Ising network of six spins with a mode that stretches one bond and shortens another

With Pauli matrices X, Y, Z, and no cut-off on the quanta, whose energy is the unit,
H = h + a†a + gV(a + a†), g = 0.4,
h = X₁ + X₂ + X₃ + X₄ + X₅ + X₆ + 0.5(Z₁Z₂ + Z₂Z₃ + Z₂Z₅ + Z₂Z₆ + Z₃Z₄ + Z₃Z₅ + Z₃Z₆ + Z₄Z₅ + Z₄Z₆ + Z₅Z₆),
V = −Z₃Z₄ + Z₃Z₅.
Enclose the lowest energy E.

Bounds are rounded outwards (lower ones down, upper ones up). Gaps come from the printed numbers.

h has the lowest level −6.4351. With |A|² = A†A, dropping |a + gV|² leaves h − 0.16V² ≥ −6.835, where
V² = 2 − 2Z₄Z₅.
The bound ignores the commutators
C = [h, V] = 2i(Y₃Z₄ + Z₃Y₄ − Y₃Z₅ − Z₃Y₅),
D = [V, C] = −8X₃ − 4(X₄ + X₅) + 8X₃Z₄Z₅,
C†C = 16 + 8(X₃X₄ + X₃X₅ − Y₄Y₅ − Z₄Z₅).

Eigenstates have ⟨[H, Va]⟩ = ⟨(C − V)a − gV²⟩ = 0. Adding cg times this and its adjoint turns the square into |a + g(1 − c)V − gcC|², and leaves h − g²[(1 + c²)V² − c(1 − c)D + c²C†C]. Its lowest level, a lower bound on E for any c, is at least −6.716 at c = 0.05, −6.637 at 0.1, −6.600 at 0.15, −6.603 at 0.2 and −6.647 at 0.25 (near the best of eleven values tried, 20 ms in all). For c = 0.15 the operator is
h − 0.1636V² + 0.0204D − 0.0036C†C = −0.3848 + X₁ + X₂ + X₆ + 0.8368X₃ + 0.9184(X₄ + X₅) + 0.5(Z₁Z₂ + Z₂Z₃ + Z₂Z₅ + Z₂Z₆ + Z₃Z₄ + Z₃Z₅ + Z₃Z₆ + Z₄Z₆ + Z₅Z₆) − 0.0288(X₃X₄ + X₃X₅ − Y₄Y₅) + 0.856Z₄Z₅ + 0.1632X₃Z₄Z₅.

The adiabatic bound works with the coordinate q = (a + a†)/2 instead. The zero-point energy of an oscillator of frequency κ gives a†a ≥ (1 − κ²)q² − (1 − κ)/2, and what is left can be minimized at each q. The lowest level of h + 0.8qV is concave in q, so it lies above its chords, and its slope is at most 1.6 in size. At q = −1, −0.8, …, 1 it is at least −6.911, −6.755, −6.627, −6.53, −6.466, −6.436, −6.44, −6.478, −6.549, −6.653, −6.785. With κ = 0.65 the worst piece is −6.402 + 0.32q + 0.5775q² − 0.175, at q ≈ −0.277, so E ≥ −6.622. A finer and wider grid gives −6.599 at κ = 0.7, and a coherent state at q = −0.05 gives E ≤ −6.437.

Ritz gives −6.519 with 1 quantum, −6.5286 with 2 and −6.529984 with 4. From below, E ≥ x if every 64×64 pivot Fₙ = h + n − x − (n + 1)g²VFₙ₊₁⁻¹V is positive, where a completed square shows Fₙ ≥ n/2 for large n. With that and Ritz at 16 quanta, E is in [−6.5299959, −6.5299958] (70 ms). Relative to the shift from h's level (≈ 0.0949) the gaps are 321% (square), 74% (commutator) and 73% (adiabatic).

uncertified means | h | V² | D | C†C
lowest level at c = 0 | −6.41 | 2.65 | 17.52 | 30.18
at c = 0.15 | −6.42 | 2.54 | 17.11 | 30.30
Ritz state, with ⟨a†a⟩ ≈ 0.037 | −6.35 | 2.46 | 16.11 | 30.50

As g varies, with the lower bounds on the left:
g | square | commutator (c) | adiabatic (κ) | E | coherent state
0.1 | −6.459 | −6.445 (0.15) | −6.451 (0.98) | [−6.441, −6.440] | −6.435
0.2 | −6.531 | −6.475 (0.15) | −6.481 (0.93) | [−6.457, −6.456] | −6.435
0.3 | −6.654 | −6.525 (0.15) | −6.527 (0.85) | [−6.486, −6.485] | −6.435
0.4 | −6.835 | −6.600 (0.15) | −6.599 (0.7) | [−6.530, −6.529] | −6.437
0.6 | −7.399 | −6.840 (0.15) | −6.855 (0.35) | [−6.698, −6.697] | −6.469
0.8 | −8.281 | −7.365 (0.15) | −7.582 (0.1) | [−7.198, −7.197] | −7.110